Certified bond orders and spin correlations of an acyclic C₁₂H₁₄ hydrocarbon in the Hubbard model

The molecule is C₁₂H₁₄, with the SMILES C=CC=CC(=C)C=C(C=C)C=C. Its 12 carbons, numbered in that order, have one π orbital each, and the 11 bonds are 1–2–3–4–5–6, 7–8–9–10, 11–12, 5–7 and 8–11. The Hamiltonian is H = −t Σ hᵢⱼ + U Σ nᵢ↑nᵢ↓, where hᵢⱼ = Σσ (c†ᵢσ cⱼσ + h.c.) hops along a bond. Here t = 1 and U = 6, so energies are in units of t.

Consider the lowest state of this finite lattice model with 12 π electrons and total spin S = Sᶻ = 0, or the equal mixture if there are several. We bound its expectation values of 12 local operators X, such as h₉,₁₀, n₆↑n₆↓ and S₉·S₁₀. A bond's order is ⟨hᵢⱼ⟩/2.

Bounds are rounded outwards (lower ones down, upper ones up, after a tiny safety margin that can shift even round values). Ratios and percentages come from the printed numbers.

The Hückel levels are ±2.124, ±1.776, ±1.375, ±1, ±0.576 and ±0.335, so 12 free electrons close a shell below a gap of 0.670. Atom by atom, the frontier orbitals are (0.28, 0.09, −0.25, −0.18, 0.19, 0.57, −0.33, −0.30, 0.11, 0.34, 0.11, 0.34) at −0.335 and (0.28, −0.09, −0.25, 0.18, 0.19, −0.57, 0.33, −0.30, −0.11, 0.34, −0.11, 0.34) at 0.335. A Lanczos vector of spin 0 over 853,776 determinants shows that the lowest singlet has ⟨H⟩ ≤ −4.7513, against −3.5559 for the best determinant found, a correlation energy of 1.1954. So that singlet's ⟨X⟩ lies between the least and greatest values over all moments that obey its ceiling on ⟨H⟩, make ⟨A†B⟩ a positive semidefinite matrix, and have ⟨A†Z⟩ = 0 for Z = Σnᵢ − 12 and the total Sᶻ and S⁺. They are also invariant under spin rotations, particle–hole conjugation and the symmetry (9↔11, 10↔12). A and B run over 1, cᵢσ, nᵢ, nᵢ↑nᵢ↓, cᵢ↑cᵢ↓ and the spins Sᵢ and the families below, together with adjoints, spin-rotated images and i ↔ j.

level | added | moments | ⟨H⟩ ≥ | room under the ceiling | room/correlation energy | seconds for all X
1 | nᵢ↓cᵢ↑ on the 12 atoms | 296 | −5.8125 | 1.0612 | 89% | 2.3
2 | Sᶻᵢcⱼ↑ + S⁻ᵢcⱼ↓ on the 11 bonds; Sᶻᵢcₖ↑ + S⁻ᵢcₖ↓ on the 12 pairs i, k two bonds apart | 903 | −4.9297 | 0.1784 | 15% | 16
3 | nᵢcⱼ↑ on the 11 bonds; Sᶻᵢ(nⱼ↓ − ½)cⱼ↑ + S⁻ᵢ(nⱼ↑ − ½)cⱼ↓ on the 11 bonds; Sᵢ×Sⱼ on the 11 bonds | 1936 | −4.8307 | 0.0794 | 6.6% | 91
4 | stationarity conditions, ⟨[H, A†B]⟩ = 0, true of any eigenstate, for A and B of the form cᵢ↑ or nᵢ↓cᵢ↑ | 2000 | −4.8294 | 0.0781 | 6.5% | 97

Each end of each interval on ⟨X⟩ has its own verified certificate.

X | free electrons | level 1 | level 2 | level 3 | level 4 | symmetry-averaged trial state
h₁₂ | 1.751 | [−0.45, 1.91] | [0.39, 1.49] | [0.593, 1.347] | [0.721, 1.210] | 1.020
h₂₃ | 0.954 | [−0.49, 1.82] | [0.12, 1.23] | [0.247, 1.018] | [0.294, 0.962] | 0.575
h₃₄ | 1.607 | [−0.48, 1.85] | [0.41, 1.46] | [0.579, 1.309] | [0.683, 1.214] | 0.963
h₄₅ | 0.862 | [−0.51, 1.76] | [0.14, 1.18] | [0.252, 0.989] | [0.293, 0.940] | 0.552
h₈₉ | 0.862 | [−0.10, 1.35] | [0.24, 0.97] | [0.338, 0.843] | [0.367, 0.810] | 0.549
h₉,₁₀ | 1.786 | [0.01, 1.73] | [0.61, 1.37] | [0.743, 1.263] | [0.853, 1.193] | 1.030
h₉,₁₀ − h₈₉ | 0.924 | [−1.06, 1.49] | [−0.21, 0.98] | [0.000, 0.826] | [0.082, 0.790] | 0.481
n₅↑n₅↓ | 0.250 | [0.00, 0.29] | [0.032, 0.138] | [0.043, 0.116] | [0.054, 0.112] | 0.074
n₆↑n₆↓ | 0.250 | [−0.01, 0.24] | [0.003, 0.092] | [0.011, 0.073] | [0.020, 0.064] | 0.038
S₆·S₇ | 0.000 | [−0.75, 0.75] | [−0.44, 0.24] | [−0.184, 0.221] | [−0.180, 0.219] | 0.151
S₈·S₉ | −0.070 | [−0.74, 0.74] | [−0.41, 0.01] | [−0.355, −0.056] | [−0.354, −0.057] | −0.191
S₉·S₁₀ | −0.299 | [−0.75, 0.75] | [−0.69, −0.37] | [−0.668, −0.459] | [−0.659, −0.461] | −0.602

Level 1 proves that the interaction lowers ⟨n₆↑n₆↓⟩. Level 2 proves that the interaction lowers ⟨S₉·S₁₀⟩ and that the interaction lowers ⟨n₅↑n₅↓⟩. Level 4 proves that bond 9–10 has a higher order than 8–9. No level proves that the spins on atoms 6 and 7 are ferromagnetically correlated, as in the trial state. Subtracting level 4's intervals of h₉,₁₀ and h₈₉ would give [0.043, 0.826], 1.11 times as wide as bounding the difference itself. Stationarity narrows the intervals by 1% for S₈·S₉ up to 35% for h₁₂.

A worse trial state raises the ceiling. At level 3 the interval for h₈₉ then grows like this:

ceiling raised by | room | interval | width/√room
0 | 0.0794 | [0.338, 0.843] | 1.8
0.08 | 0.1594 | [0.236, 0.939] | 1.8
0.2 | 0.2794 | [0.130, 1.037] | 1.7
1 | 1.0794 | [−0.228, 1.314] | 1.5

From the first row to the third, the width goes as the room to the power 0.47, near the ½ expected if the least energy at fixed ⟨X⟩ is quadratic in ⟨X⟩.